Solvable potentials from below for a quartic potential in four dimensions

(a) A particle in four dimensions has H = −∇² + V with V = 4r⁴ (ħ²/2m = 1). E₀ < E₁ < … are its levels among radial states. Bound the first levels from below, each by its own solvable potential, and enclose the spacing E₁ − E₀.
(b) E₀ < E₁ < … are its levels with angular momentum ℓ = 1. The rest is as in (a).
(c) E₀ < E₁ < … are its levels with angular momentum ℓ = 3. The rest is as in (a).

Bounds are rounded outwards (lower ones down, upper ones up). Percentages and bounds on E₁ − E₀ come from the rounded numbers as printed.

(a) Here ∇²ψ = ψ″ + 3ψ′/r, with weight r³.

By the min–max principle, V ≥ V₀ + C everywhere puts each level at least C above the matching level of V₀. The best V₀ can differ for each n.

Level n = 0. The harmonic potential V₀ = 25r²/4 has levels eₙ = (5/2)(4n + 4). Since
  V − V₀ + 5/2 = 4r⁴ − 25r²/4 + 5/2 = 4(r² − 25/32)² + 15/256 ≥ 0
min–max gives E₀ ≥ 10 − 5/2 = 15/2.

Level n = 1. The harmonic potential V₀ = 9r² has levels eₙ = 3(4n + 4). Since
  V − V₀ + 41/8 = 4r⁴ − 9r² + 41/8 = 4(r² − 9/8)² + 1/16 ≥ 0
min–max gives E₁ ≥ 24 − 41/8 = 151/8.

Level n = 2. The harmonic potential V₀ = 16r² has levels eₙ = 4(4n + 4). Since
  V − V₀ + 16 = 4r⁴ − 16r² + 16 = 4(r² − 2)² ≥ 0
min–max gives E₂ ≥ 48 − 16 = 32.

Upper bounds. The eigenvalues of H on any two-dimensional subspace, its Ritz values, lie above E₀ and E₁ in turn. Take φ = r^(1/4) e^(−7r²/4) and the orthogonal χ = (r² − 9/14)φ. Matrix elements are taken as (g, Hh) = ∫(g′h′ + Vgh). Averaging over the normalized φ², ⟨rⁿ⁺²⟩/⟨rⁿ⟩ = (2n + 9)/14, so ⟨1/r²⟩ = 14/5, ⟨r²⟩ = 9/14, ⟨r⁴⟩ = 117/196, ⟨r⁶⟩ = 1989/2744 and ⟨r⁸⟩ = 5967/5488. Then
  (φ, Hφ) = ⟨4r⁴ + 49r²/4 − 7/4 + 1/(16r²)⟩ = 117/49 + 63/8 − 7/4 + 7/40 = 4257/490
  (φ, Hχ) = ⟨4r⁶ + 271r⁴/28 − 133r²/8 + 27/16 − 9/(224r²)⟩ = 1989/686 + 31707/5488 − 171/16 + 27/16 − 9/80 = −747/1715
  (χ, Hχ) = ⟨4r⁸ + 199r⁶/28 − 2925r⁴/98 + 171r²/8 − 81/56 + 81/(3136r²)⟩ = 5967/1372 + 395811/76832 − 342225/19208 + 1539/112 − 81/56 + 81/1120 = 97263/24010
  ‖χ‖² = ⟨r⁴ − 9r²/7 + 81/196⟩ = 117/196 − 81/98 + 81/196 = 9/49
The Ritz values solve (E − 4257/490)(E − 10807/490) = 62001/60025, so E₀ ≤ 538/35 − √((655/98)² + 62001/60025) < 8.7 and E₁ ≤ 538/35 + √((655/98)² + 62001/60025) < 22.2.

So 7.5 ≤ E₀ ≤ 8.7 and 18.8 ≤ E₁ ≤ 22.2, which gives 10.1 ≤ E₁ − E₀ ≤ 14.7. Numerically (not certified) the levels are 8.56, 21.92 and 37.74, so the lower bounds 7.5, 18.8 and 32.0 miss by 7.9%, 23% and 43% of the first spacing.

(b) Writing ψ = rYf(r), with Y a spherical harmonic, makes f a radial function in 6 dimensions, with ∇²f = f″ + 5f′/r and weight r⁵.

Level n = 0. The harmonic potential V₀ = 9r² has levels eₙ = 3(4n + 6). Since
  V − V₀ + 81/16 = 4r⁴ − 9r² + 81/16 = 4(r² − 9/8)² ≥ 0
min–max gives E₀ ≥ 18 − 81/16 = 207/16.

Level n = 1. The harmonic potential V₀ = 49r²/4 has levels eₙ = (7/2)(4n + 6). Since
  V − V₀ + 47/5 = 4r⁴ − 49r²/4 + 47/5 = 4(r² − 49/32)² + 27/1280 ≥ 0
min–max gives E₁ ≥ 35 − 47/5 = 128/5.

Level n = 2. The harmonic potential V₀ = 16r² has levels eₙ = 4(4n + 6). Since
  V − V₀ + 16 = 4r⁴ − 16r² + 16 = 4(r² − 2)² ≥ 0
min–max gives E₂ ≥ 56 − 16 = 40.

Upper bounds. Take φ = √r·e^(−2r²) and the orthogonal χ = (r² − 7/8)φ. Averaging over the normalized φ², ⟨rⁿ⁺²⟩/⟨rⁿ⟩ = (n + 7)/8, so ⟨1/r²⟩ = 8/5, ⟨r²⟩ = 7/8, ⟨r⁴⟩ = 63/64, ⟨r⁶⟩ = 693/512 and ⟨r⁸⟩ = 9009/4096. Then
  (φ, Hφ) = ⟨4r⁴ + 16r² − 4 + 1/(4r²)⟩ = 63/16 + 14 − 4 + 2/5 = 1147/80
  (φ, Hχ) = ⟨4r⁶ + 25r⁴/2 − 26r² + 19/4 − 7/(32r²)⟩ = 693/128 + 1575/128 − 91/4 + 19/4 − 7/20 = −101/160
  (χ, Hχ) = ⟨4r⁸ + 9r⁶ − 719r⁴/16 + 79r²/2 − 21/4 + 49/(256r²)⟩ = 9009/1024 + 6237/512 − 45297/1024 + 553/16 − 21/4 + 49/160 = 16289/2560
  ‖χ‖² = ⟨r⁴ − 7r²/4 + 49/64⟩ = 63/64 − 49/32 + 49/64 = 7/32
The Ritz values solve (E − 1147/80)(E − 2327/80) = 10201/5600, so E₀ ≤ 1737/80 − √((59/8)² + 10201/5600) < 14.3 and E₁ ≤ 1737/80 + √((59/8)² + 10201/5600) < 29.3.

So 12.9 ≤ E₀ ≤ 14.3 and 25.6 ≤ E₁ ≤ 29.3, which gives 11.3 ≤ E₁ − E₀ ≤ 16.4. Numerically (not certified) the levels are 14.17, 29.07 and 45.98, so the lower bounds 12.9, 25.6 and 40.0 miss by 8.5%, 23% and 40% of the first spacing.

(c) Writing ψ = r³Yf(r), with Y a spherical harmonic, makes f a radial function in 10 dimensions, with ∇²f = f″ + 9f′/r and weight r⁹.

Level n = 0. The harmonic potential V₀ = 49r²/4 has levels eₙ = (7/2)(4n + 10). Since
  V − V₀ + 47/5 = 4r⁴ − 49r²/4 + 47/5 = 4(r² − 49/32)² + 27/1280 ≥ 0
min–max gives E₀ ≥ 35 − 47/5 = 128/5.

Level n = 1. The harmonic potential V₀ = 16r² has levels eₙ = 4(4n + 10). Since
  V − V₀ + 16 = 4r⁴ − 16r² + 16 = 4(r² − 2)² ≥ 0
min–max gives E₁ ≥ 56 − 16 = 40.

Level n = 2. With the same comparison to V₀ = 16r², min–max gives E₂ ≥ 72 − 16 = 56.

Upper bounds. Take φ = r e^(−9r²/4) and the orthogonal χ = (r² − 4/3)φ. Averaging over the normalized φ², ⟨rⁿ⁺²⟩/⟨rⁿ⟩ = (n + 12)/9, so ⟨1/r²⟩ = 9/10, ⟨r²⟩ = 4/3, ⟨r⁴⟩ = 56/27, ⟨r⁶⟩ = 896/243 and ⟨r⁸⟩ = 1792/243. Then
  (φ, Hφ) = ⟨4r⁴ + 81r²/4 − 9 + 1/r²⟩ = 224/27 + 27 − 9 + 9/10 = 7343/270
  (φ, Hχ) = ⟨4r⁶ + 179r⁴/12 − 45r² + 15 − 4/(3r²)⟩ = 3584/243 + 2506/81 − 60 + 15 − 6/5 = −623/1215
  (χ, Hχ) = ⟨4r⁸ + 115r⁶/12 − 665r⁴/9 + 93r² − 24 + 16/(9r²)⟩ = 7168/243 + 25760/729 − 37240/243 + 124 − 24 + 8/5 = 48052/3645
  ‖χ‖² = ⟨r⁴ − 8r²/3 + 16/9⟩ = 56/27 − 32/9 + 16/9 = 8/27
The Ritz values solve (E − 7343/270)(E − 12013/270) = 388129/437400, so E₀ ≤ 1613/45 − √((467/54)² + 388129/437400) < 27.2 and E₁ ≤ 1613/45 + √((467/54)² + 388129/437400) < 44.6.

So 25.6 ≤ E₀ ≤ 27.2 and 40.0 ≤ E₁ ≤ 44.6, which gives 12.8 ≤ E₁ − E₀ ≤ 19.0. Numerically (not certified) the levels are 27.11, 44.39 and 63.19, so the lower bounds 25.6, 40.0 and 56.0 miss by 8.7%, 25% and 42% of the first spacing.